Carrying a lower bound's operators from one geometry to the next: one F–F σ bond and two lone pairs of F₂ at 2.95 Å

F₂, with its nuclei 2.95 Å apart along z. We keep 6 electrons in 4 localized RHF/cc-pVTZ orbitals, and freeze the other 12. Filled in the mean field: 1 = p(F1), 2 = p(F2), 3 = σ(F1–F2). Empty: 4 = σ*(F1–F2).

Let a_p and b_p remove an up and a down electron from orbital p, and E_pq = a_p†a_q + b_p†b_q. Then H = Σ h_pq E_pq + ½ Σ (pq|rs) (E_pq E_rs − δ_qr E_ps) is defined by these rounded integrals, with h_pq = h_qp and (pq|rs) = (qp|rs) = (rs|pq). Any others are set to zero. That can drop small repulsion integrals, apart from their mean field, which we add to h. With that and the rounding, this H is only a model of the active space. Energies are in millihartree.
h11 = −2968, h22 = −2968, h33 = −2891, h44 = −2980, h12 = −1
(11|11) = 929, (11|22) = 176, (11|33) = 485, (11|44) = 510, (22|22) = 929, (22|33) = 485, (22|44) = 510, (33|33) = 509, (33|44) = 532, (44|44) = 561
(13|13) = 21, (14|14) = 23, (23|23) = 21, (24|24) = 23, (34|34) = 340
(11|34) = 314, (22|34) = −314
(13|14) = 22, (23|24) = −22

E₀ is the lowest energy of this finite-basis H for 6 electrons with total spin 0. ⟨H⟩ is linear in the moments γ_pq = ⟨E_pq⟩ and Γ(pq|rs) = ⟨E_pq E_rs⟩ − δ_qr γ_ps, the spin-free one- and two-electron reduced density matrices (RDMs). As H is real, we can take the state to be real, with γ_pq = γ_qp and Γ(pq|rs) = Γ(rs|pq) = Γ(qp|sr). Minimizing ⟨H⟩ over all values of the moments that meet a chosen set of necessary conditions is a semidefinite program, and gives a lower bound (the variational 2-RDM method, or bootstrap).

Our operators are the excitations E_pq, the triplet excitations M_pq = √6 b_p†a_q, the singlet pairs S_pq = b_q a_p + b_p a_q, the triplet pairs T_pq = √6 a_q a_p, the hole pairs S† and T†, and c_p = √2 a_p and c†. The square roots only clear fractions. Averaging a state over all directions of its spin leaves γ and Γ unchanged, so we always do so, for trial states too. Then γ and Γ determine the averages of our operators' products. Normal ordering gives
⟨M_pq†M_rs⟩ = 3δ_pr γ_qs − Γ(qp|rs) − 2Γ(qs|rp)
⟨S_pq†S_rs⟩ = Γ(pr|qs) + Γ(ps|qr)
⟨T_pq†T_rs⟩ = Γ(pr|qs) − Γ(ps|qr)
For holes, add 2δ_pq w_rs + 2δ_rs w_pq − δ_ps w_rq − δ_rq w_ps to each Γ(pq|rs), where w = δ − γ.

The N-representability conditions that we impose are:
- Sum rules, two for the number of electrons and one for the total spin: Σ γ_pp = 6, Σ_r Γ(pq|rr) = 5γ_pq and Σ_r Γ(pr|rq) = −γ_pq.
- Box bounds: 0 ≤ γ_pp ≤ 2, 0 ≤ Γ(pp|qq) ≤ 4, and any other γ is within ±1 and Γ within ±2.
- ⟨A†A⟩ ≥ 0 for each single operator A above.
- The square O†O has ⟨O†O⟩ ≥ 0 for every real combination O of the operators in a chosen basis, so that their moment matrix ⟨A†B⟩ is positive semidefinite. It has a block for each type of operator, and the constant 1 counts as type E. Complete blocks give the P (S, T), Q (S†, T†) and G (E, M) conditions. With only two holes, Q alone would already be exact.

This H is small enough to diagonalize, so we do that first. To make a trial state, we take the main kets of the exact lowest state, and optimize and round their amplitudes. This trial state, which we don't normalize, gives an upper bound. In its kets, pq creates the singlet pair a_p†b_q† + a_q†b_p†, and pp creates a_p†b_p†.
ψ = 10|11 22 33⟩ − 9|11 22 44⟩
Its energy is U ≈ −11095.586, and its correlation energy, counted from its first ket, is 309. The orbitals hold 2.00, 2.00, 1.10 and 0.90 electrons. By the gap we mean U minus the lower bound, and by a gain or loss a rise or fall of the lower bound. We also solve with complete blocks beforehand, and use that bound and E₀ to judge our progress and decide when to stop.

We start with these operators in the basis:
Complete blocks: T
The bound is then −14814.

At each step we look for single operators or small groups that would rule out the current minimizer, and shortlist them, mainly by cheap estimates that use ψ. We try each candidate by solving again, and keep the one that raises the bound most per operator. Those that we show or work through are picked afterwards: the winner, and a sample that favours large gains and violations. Choices are made before rounding, and ties or very near ties are broken arbitrarily. Gains, losses and computed bounds follow from the rounded gaps, so a very small gain or loss shows as zero. Moments, matrix entries, weights and other diagnostics are each rounded from unrounded values, so they can disagree in the last digits, or show as zero when small. Numbers are computed in floating point unless they are called proved. Proved bounds are rounded outwards, and the windows between them come from the printed numbers, as do percentages. By the minimizer we mean the optimal moments, taken near their analytic centre if they aren't unique.

The dual solution is a certificate: it writes ⟨H⟩ as the bound plus nonnegative terms, such as weighted squares. A term's slack is its value in ψ, so the slacks add up to the gap and show where the bound, or ψ, falls short. In a tight certificate, an operator's square can therefore have a large weight only if the operator nearly annihilates ψ. A certificate's split into squares isn't unique, so squares that we quote in different places can come from different splits.

Step 1. The gap is 3718. We try 22 candidates, and show 8.
Terms with most slack, taking at most one from each block: 628(2 + Γ(11|34)) has 1256; 628(2 − Γ(22|34)) has 1256.
(a) The minimizer has Γ(22|34) = 2 (0.00 in ψ; coefficient −628 in ⟨H⟩, counting every term with this moment), Γ(23|42) = 2 (0.00 in ψ; coefficient −44 in ⟨H⟩), Γ(22|33) = 2, Γ(22|44) = 2, Γ(23|32) = −1 and Γ(24|42) = −1. For O = S23 − S24,
⟨O†O⟩ = [Γ(22|33) + Γ(23|32)] + [Γ(22|44) + Γ(24|42)] − 2[Γ(22|34) + Γ(23|42)] = 1.00 + 1.00 − 8.00 = −6.00, against 2.0 in ψ.
Adding S23 and S24 would constrain Γ(22|34) and Γ(23|42), whose box-bound terms have slack 1256 + 88 = 1344. They gain 132.
(b) The minimizer has Γ(11|34) = −2 (0.00 in ψ; coefficient 628 in ⟨H⟩), γ11 = 1 (2.00 in ψ), Γ(13|41) = −2 (0.00 in ψ; coefficient 44 in ⟨H⟩), Γ(11|33) = 2, Γ(11|44) = 2, Γ(13|31) = −1 and Γ(14|41) = −1. For O = M31 − M41,
⟨O†O⟩ = [3γ11 − 2Γ(11|33) − Γ(13|31)] + [3γ11 − 2Γ(11|44) − Γ(14|41)] + 2[2Γ(11|34) + Γ(13|41)] = 0.00 + 0.00 − 12.00 = −12.00, against 6.0 in ψ.
Adding M31 and M41 would constrain Γ(11|34) and Γ(13|41), whose box-bound terms have slack 1256 + 88 = 1344. They gain 470.
(c) The minimizer has Γ(33|44) = 4 (0.00 in ψ), Γ(34|34) = −2 (−0.99 in ψ; coefficient 340 in ⟨H⟩), γ33 = 2, γ44 = 2 and Γ(34|43) = −2. For O = M34 − M43,
⟨O†O⟩ = [3γ44 − 2Γ(33|44) − Γ(34|43)] + [3γ33 − 2Γ(33|44) − Γ(34|43)] + 6Γ(34|34) = 0.00 + 0.00 − 12.00 = −12.00, against less than 0.1 in ψ.
Adding M34 and M43 would constrain Γ(34|34), whose box-bound term has slack 342. They gain 676.
Gains from other candidates: E34 and E43 → 672; M11 and M34 → 126; M32 and M42 → 470; S13† and S14† → 245; S33† and S44† → 676.
We keep M34 and M43. To see why M34 and M43 go together, note that M34|11 22 44⟩ = −M43|11 22 33⟩. These kets have amplitudes −9 and 10 in ψ, so they cancel in M34 − 0.9 M43. Its square averages to 0 in ψ, against 2.7 for M34 alone. The new certificate has M43 in the square of M34 − 0.91 M43, with weight 62, and its cross terms with M43 supply all of the coefficient 340 of Γ(34|34) in ⟨H⟩.

In tables, O combines the new operators, and perhaps some already in the basis, so that its square has a negative average at the minimizer.

Steps 2 to 9, showing only what we keep:
step | gap | add | O | ⟨O†O⟩ | in ψ | gain
2 | 3042 | E11, E22, E34 | E34 + 0.8 E11 − 0.8 E22 | −5.5 | 0.90 | 2073
3 | 969 | E43 | E43 + 0.7 E11 − 0.7 E22 + 0.6 E34 | −2.0 | 0.23 | 439
4 | 530 | T13†, T14† | T13† − T14† | −4.0 | 0 | 175
5 | 355 | S11†, S22†, S33†, S44† | S33† + 0.9 S11† + 0.9 S22† + 0.9 S44† | −28 | 0 | 176
6 | 178.7 | S34† | S11† + S34† | −7.9 | 0 | 176.0
7 | 2.746 | c1†, c2† | c1† + c2† | −1.4 | 0 | 1.344
8 | 1.402 | E12, E21 | E11 − E22 + 0.8 E34 − 0.7 E12 + 0.7 E21 + 0.7 E43 | −0.60 | <0.001 | 0.600
9 | 0.802 | S13†, S14†, S23†, S24† | S14† − S24† + 0.7 S13† + 0.7 S23† | −1.7 | 0 | 0.759

With 21 operators added, the gap is 0.043. We stop here, and accept this gap against the 0.035 that complete blocks would leave. We try removing each operator in turn, and drop 10 that add little. We keep these, with a gap of 0.043:
Block E: E11, E12, E21, E22, E34, E43
Block S†: all but S12†
Block T†: T13†, T14†

The sum-of-squares certificate for the conditions that we chose, rounded to rational numbers and verified in exact arithmetic, proves E₀ ≥ −11095.629. These are some of its main squares:
weight | operator | slack
188 | S11† + 0.06 S34† + 0.03 S44† + 0.03 S33† | 0.012
188 | S22† − 0.06 S34† + 0.03 S44† + 0.03 S33† | 0.012
93 | S33† + 0.91 S44† | 0.009
1.2 | E11 − E22 + 0.83 E34 + 0.83 E43 + … | 0.009
Since S11† puts an electron into the nearly full p(F1), it nearly annihilates ψ, and its square averages to about 0 there.
Since S22† puts an electron into the nearly full p(F2), it nearly annihilates ψ, and its square averages to about 0 there.
Note that S33†|11 22 44⟩ = S44†|11 22 33⟩. These kets have amplitudes −9 and 10 in ψ, so they cancel in S33† + 0.9 S44†. Its square averages to 0 in ψ, against 1.8 for S33† alone.

With the trial state, we have proved −11095.629 ≤ E₀ ≤ −11095.585, a window of 0.044, or 0.014% of ψ's correlation energy. Our earlier diagonalization gave E₀ ≈ −11095.620, so the lower bound is off by 0.009 and the upper by 0.035.

The next geometry: one F–F σ bond and two lone pairs of F₂ at 1.40 Å. We number each geometry's orbitals to match the last as well as we can, by their names, integrals and mean-field density, and carry each operator over by those numbers. H now has these integrals:
h11 = −3601, h22 = −3601, h33 = −4231, h44 = −3579, h12 = −57
(11|11) = 931, (11|22) = 352, (11|33) = 630, (11|44) = 638, (22|22) = 931, (22|33) = 630, (22|44) = 638, (33|33) = 788, (33|44) = 742, (44|44) = 750
(12|12) = 2, (13|13) = 29, (14|14) = 29, (23|23) = 29, (24|24) = 29, (34|34) = 266
(11|12) = −7, (11|34) = 229, (22|12) = −7, (22|34) = −229, (33|12) = 2, (44|12) = −5
(13|14) = 28, (13|23) = 8, (13|24) = −3, (14|23) = 3, (23|24) = −28

As before, we first diagonalize H, solve with complete blocks, and make a trial state:
ψ = 200|11 22 33⟩ − 38|11 22 44⟩ − 5|11 33 44⟩ − 5|22 33 44⟩ − 3|12 33 44⟩
Its energy is U ≈ −13940.440, and its correlation energy, counted from its first ket, is 52. The orbitals hold 2.00, 2.00, 1.93 and 0.07 electrons.

With the same 17 operators, the bound is −14000.3 and the gap is 59.9. This is what removing some of them would lose, for the last H and for this one:
operator | loss before | loss now
E12 | 1.923 | 96.2
E21 | 1.923 | 96.2
S11† | 176.0 | 227.6
S14† | 0.729 | 13.6
S22† | 176.0 | 227.6
S23† | 0.729 | 29.4
S33† | 92.9 | 144.0
S34† | 176.0 | 224.0
S44† | 100.5 | 142.3

Step 1. The gap is 59.9. We try 22 candidates, and show 8.
Terms with most slack: 16(2 + Γ(13|23)) has 32; 6.0(2 − Γ(13|24)) has 12.
(a) The minimizer has Γ(13|23) = −2 (−0.01 in ψ; coefficient 16 in ⟨H⟩). For A = S12† and B = S33†,
⟨A†A⟩ = 2 − γ11 − γ22 + Γ(11|22) + Γ(12|21) = 0.00
⟨A†B⟩ = 2Γ(13|23) = −4, ⟨B†B⟩ = 4 − 4γ33 + 2Γ(33|33) = 0.14
So O = A + B has ⟨O†O⟩ = −7.9, against 0.12 in ψ.
Adding S12† would constrain Γ(13|23), Γ(13|24) and Γ(14|23), whose box-bound terms have slack 32 + 12 + 12 = 56. It gains 31.9.
(b) The minimizer has Γ(12|44) = −2.00 (0.00 in ψ; coefficient −10 in ⟨H⟩) and Γ(14|42) = 2.00 (0.00 in ψ; coefficient 0 in ⟨H⟩). For A = T14† and B = T24†,
⟨A†A⟩ = 6 − 3γ11 − 3γ44 + Γ(11|44) − Γ(14|41) = 0
⟨A†B⟩ = −3γ12 + Γ(12|44) − Γ(14|42) = −4.00, ⟨B†B⟩ = 6 − 3γ22 − 3γ44 + Γ(22|44) − Γ(24|42) = 0
So O = A + B has ⟨O†O⟩ = −8.0, against 0 in ψ.
Adding T24† gains 4.0.
Gains from other candidates: E13 and E23 → 4.0; E23 and E31 → 31.8; E33 → 3.9; M23 and M41 → 5.4; T12† and T34† → 24.0; T23† → 4.0.
We keep S12†, which puts a singlet pair into p(F1) and p(F2). The new certificate has S12† in the square of S12† + 0.17 S11† + 0.17 S22† + 0.025 S33†, with weight 161, and its cross terms with S12† supply all of the coefficient 16 of Γ(13|23) in ⟨H⟩.

Step 2. The gap is 28.00. We try 22 candidates, and show 9.
Slack in each block or other part of the certificate, leaving out any that rounds to zero: box bounds 28.0.
Terms with most slack: 6.0(2 − Γ(13|24)) has 12; 6.0(2 + Γ(14|23)) has 12; 2.0(2 − Γ(12|33)) has 4.0.
add | O | ⟨O†O⟩ | in ψ | gain
E14, E32 | E14 + E32 | −3.9 | 0.07 | 23.86
E24, E31 | E24 − E31 | −3.9 | 0.07 | 23.86
M13, M42 | M13 − 0.3 M42 | −0.67 | 0.53 | 20.33
M21, M33 | M21 − M33 | −4.0 | <0.01 | 3.99
M24, M31 | M24 − 0.9 M31 | −3.4 | 0.17 | 23.55
T12, T34 | T34 − 0.5 T12 | −2.5 | 1.5 | 21.87
T12†, T34† | T12† − T34† | −8.0 | 0 | 24.00
T23† | T13† − T23† | −8.0 | 0 | 3.99
T24† | T14† + T24† | −8.0 | 0 | 3.99
We keep T12† and T34†. The new certificate has T12† in the square of T12† − 0.003 T34†, with weight 876, and its cross terms with T12† supply all of the coefficient −6 of Γ(13|24) in ⟨H⟩.

Step 3. The gap is 4.00. We try 15 candidates.
As a check, we then solve for each operator not yet in block E, with these gains: the constant → 0.00; E13 → 0.00; E14 → 0.00; E23 → 0.00; E24 → 0.00; E31 → 0.00; E32 → 0.00; E33 → 3.96; E41 → 0.00; E42 → 0.00; E44 → 3.96.
And for each not yet in block T†: T23† → 3.99; T24† → 3.99.
The best of these is also the best of our candidates. We keep T23†, which puts a triplet pair into p(F2) and σ(F1–F2).

With 4 operators added, the gap is 0.007. We stop here, and accept this gap against the 0.007 that complete blocks would leave. We try removing each operator in turn, and drop E11, E12 and E22, which add little. The gap is then 0.007.

The sum-of-squares certificate for the conditions that we chose, rounded to rational numbers and verified in exact arithmetic, proves E₀ ≥ −13940.448. These are some of its main squares:
weight | operator | slack
459 | E34 + 0.19 E43 + … | 0.002
245 | S11† + 0.16 S12† + 0.06 S34† + 0.03 S33† + … | 0.002
245 | S22† + 0.16 S12† − 0.06 S34† + 0.03 S33† + … | 0.002
116 | S33† + 0.19 S44† | 0.001
Note that E34|11 22 44⟩ = E43|11 22 33⟩. These kets have amplitudes −38 and 200 in ψ, so they cancel in E34 + 0.19 E43. Its square averages to 0 in ψ, against 0.070 for E34 alone.

With the trial state, we have proved −13940.448 ≤ E₀ ≤ −13940.440, a window of 0.008, or 0.015% of ψ's correlation energy. Our earlier diagonalization gave E₀ ≈ −13940.447, so the lower bound is off by 0.001 and the upper by 0.007.

The next geometry: one F–F σ bond and two lone pairs of F₂ at 1.23 Å. H now has these integrals:
h11 = −3781, h22 = −3781, h33 = −4816, h44 = −3684, h12 = −113
(11|11) = 935, (11|22) = 394, (11|33) = 680, (11|44) = 673, (22|22) = 935, (22|33) = 680, (22|44) = 673, (33|33) = 916, (33|44) = 824, (44|44) = 808
(12|12) = 3, (13|13) = 37, (14|14) = 33, (23|23) = 37, (24|24) = 33, (34|34) = 258
(11|12) = −5, (11|34) = 213, (22|12) = −5, (22|34) = −213, (33|12) = 8, (44|12) = −2
(13|14) = 32, (13|23) = 13, (13|24) = −5, (14|23) = 5, (14|24) = −2, (23|24) = −32

As before, we first diagonalize H, solve with complete blocks, and make a trial state:
ψ = 50|11 22 33⟩ − 6|11 22 44⟩ − |11 33 44⟩ − |22 33 44⟩
Its energy is U ≈ −15140.236, and its correlation energy, counted from its first ket, is 32. The orbitals hold 2.00, 2.00, 1.97 and 0.03 electrons.

With the same 18 operators, the bound is −15140.460 and the gap is 0.224. This is what removing some of them would lose, for the last H and for this one:
operator | loss before | loss now
E34 | 12.00 | 20.00
S11† | 387 | 507
S12† | 187.9 | 293.8
S14† | 696 | 744
S24† | 708 | 764
S33† | 175.7 | 221.5
S34† | 224.0 | 256.0
T12† | 24.00 | 40.0
T23† | 4.54 | 20.77
T34† | 24.00 | 40.0

We add nothing here, and accept this gap against the 0.224 that complete blocks would leave. We try removing each operator in turn, but drop none.

The sum-of-squares certificate for the conditions that we chose, rounded to rational numbers and verified in exact arithmetic, proves E₀ ≥ −15140.461. These are some of its main squares:
weight | operator | slack
644 | E34 + 0.12 E43 + … | 0.0005
313 | S11† + 0.05 S34† + 0.03 S44† − 0.03 S22† + … | 0.022
313 | S22† − 0.05 S34† + 0.03 S44† + 0.03 S33† | 0.023
215 | S33† + 0.12 S44† | 0.0003
Note that E34|11 22 44⟩ = E43|11 22 33⟩. These kets have amplitudes −6 and 50 in ψ, so they cancel in E34 + 0.12 E43. Its square averages to 0 in ψ, against 0.028 for E34 alone.

With the trial state, we have proved −15140.461 ≤ E₀ ≤ −15140.236, a window of 0.225, or 0.70% of ψ's correlation energy. Our earlier diagonalization gave E₀ ≈ −15140.460, so the lower bound is off by 0.001 and the upper by 0.224.

Here is a summary, with the gap that each H has if we give it the final basis, or complete blocks:
distance in Å | gap at first | added | dropped | kept | gap then | with the final basis | with complete blocks
2.95 | 3718 | 21 | 10 | 17 | 0.043 | 0.035 | 0.035
1.4 | 59.9 | 4 | 3 | 18 | 0.007 | 0.007 | 0.007
1.23 | 0.224 | 0 | 0 | 18 | 0.224 | 0.224 | 0.224